Bose–Bose mixture on the diamond lattice at filling 1/2 + 1/2

Each site of the infinite diamond lattice holds any number of bosons a and b, with n = n_a + n_b. A site has 4 neighbours.
H = −Σ_⟨ij⟩ K_ij + Σ u_i, with K_ij = a_i†a_j + ½b_i†b_j + h.c. and u = 4n_a(n_a − 1) + 4n_b(n_b − 1) + 4n_a n_b.
Bound e, the lowest energy per site at mean density ⟨n_a⟩ = 1/2 and ⟨n_b⟩ = 1/2.

Bounds and percentage ranges are rounded outwards (lower ends down, upper ends up). Gaps and other percentages come from the printed numbers.

Anderson's bound writes H as a sum of overlapping cluster Hamiltonians h, each at least its lowest level. A chemical potential handles the density: replacing u by v = u + 0.4n_a − 0.3n_b shifts e by 0.05. Each h conserves N = Σ n, so small N can be diagonalized (levels at or near the minimum are rounded down, to certified floors). For the tail of large N, h is bounded by a sum of one-site floors, since K_ij ≤ κ_i + κ_j with κ = n_a + ½n_b, and minimizing over the composition gives u ≥ 3n² − 4n. Of the coefficients of n_a and n_b, the lower is used for n.
A bond has h = −K₁₂ + ¼(v₁ + v₂). On |a, b⟩, |ab, 0⟩ (symmetrized) it is [0.025, −3/2; −3/2, 1.025]. For N = 0…4 the lowest levels, with their (N_a, N_b), are 0, −0.9 (1, 0), −1.0562 (1, 1), −0.678 (2, 1), 0.367 (2, 2). For whole n the floor is 0.75n² − 1.9n ≥ 2n − 4.95 on each end, so h ≥ 2N − 9.9, which is at least 0.1 from N = 5 on. So e ≥ −0.05 + 2 × (−1.0562) ≥ −2.163.

For the star of bonds around a site, let h be 0.58u − 0.07n_a − 0.77n_b at the centre, plus the mean of 0.42u + 0.46n_a − 0.26n_b − 2K over its 4 neighbours. For N = 0…7 the lowest levels, with their (N_a, N_b), are 0, −1.029 (0, 1), −1.49 (1, 1), −1.755 (2, 1), −1.8854 (2, 2), −1.8849 (3, 2), −1.775 (3, 3), −1.522 (3, 4), and none is below −1.133 from there to N = 11. For whole n the floor is 1.74n² − 4.39n ≥ 0.79n − 3.44 on the centre and 0.315n² − 0.805n ≥ 0.79n − 1.95 on each of 4 tips, so h ≥ 0.79N − 11.24, which is at least −1.76 from N = 12 on. The stars add up to H with u replaced by u + 0.39n_a − 1.03n_b, so e ≥ 0.32 − 1.8854 ≥ −1.566.

Trial states bound e from above. The best Gutzwiller product of one-site states that was found has probabilities P(0), P(1), … ≈ 0.207, 0.599, 0.182, 0.012, <0.001, … with |⟨a⟩| = 0.65 and |⟨b⟩| = 0.60. From its unrounded amplitudes, on-site energy 1.1192 and hopping −2.3831 give e ≤ −1.263. Products of clusters of 2 sites, holding 1/4 of the bonds, give −1.282. Those of 3 sites, holding 1/3 of the bonds, give −1.289.

In the table, a cluster's bonds first have equal weights within a class, each with its share of its ends. Then each u, n_a, n_b and bond gets its own weight. The chemical potential is optimized for every entry. Sectors up to the listed N are certified one by one, on symmetric states, which hold the lowest level by Perron–Frobenius. Gaps from the reweighted bounds to −1.289 are relative to T = 2.39, the size of the hopping energy in the cluster product.
clusters | sites | N ≤ | states in the largest sector | e ≥ (equal) | e ≥ (reweighted) | gap | seconds
bonds | 2 | 18 | 50 | −2.163 | −2.163 | 37% | 0.7
pairs of adjacent bonds | 3 | 8 | 117 | −1.788 | −1.776 | 20% | 0.4
stars | 5 | 13 | 3836 | −1.571 | −1.565 | 12% | 6

Once averaged over the lattice's symmetries, a state has the same ⟨n⟩, ⟨u⟩ and ⟨K⟩ throughout each class, and reweighting exploits that. The optimum of the equally weighted stars has these uncertified averages:
part | averages | its best share of the class's u or K
α: 1 site of degree 4 | ⟨n⟩ = 1.00, ⟨u⟩ = 1.04 | 0.58
β: 4 sites of degree 1 | ⟨n⟩ = 1.00, ⟨u⟩ = 0.89 | 0.42
4 bonds α–β | ⟨K⟩ = 1.27 | 1.00
After reweighting, ⟨u⟩ = 0.97 on sites and ⟨K⟩ = 1.27 on bonds. Leaving the weights of n or of u unoptimized gives −1.566 or −1.571. With all weights free, also making equivalent sites agree on every P(n) up to n = 4 gives −1.564. At the reweighted optimum (−1.565) the 5-site cluster has N = 5, and P(n) ≈ 0.194, 0.620, 0.178, 0.008, <0.001, … on a site of degree 4, against 0.205, 0.603, 0.181, 0.011, <0.001, … in the cluster product. Thus −1.564 ≤ e ≤ −1.289, and the Gutzwiller bound is too high by 1.0% to 13% of T.

With the hopping scaled by s, using reweighted pairs of adjacent bonds:
s | e ≥ | Gutzwiller e ≤
1/4 | −0.147 | 0.000
1/2 | −0.567 | −0.219
3/4 | −1.138 | −0.696
5/4 | −2.448 | −1.879
3/2 | −3.140 | −2.524
2 | −4.560 | −3.870
As e is concave in s, the true hopping energy at s = 1 is at least (−4.56 + 1.289)/1 = −3.271 and at most (−1.289 + 0.147)/0.75 < −1.522.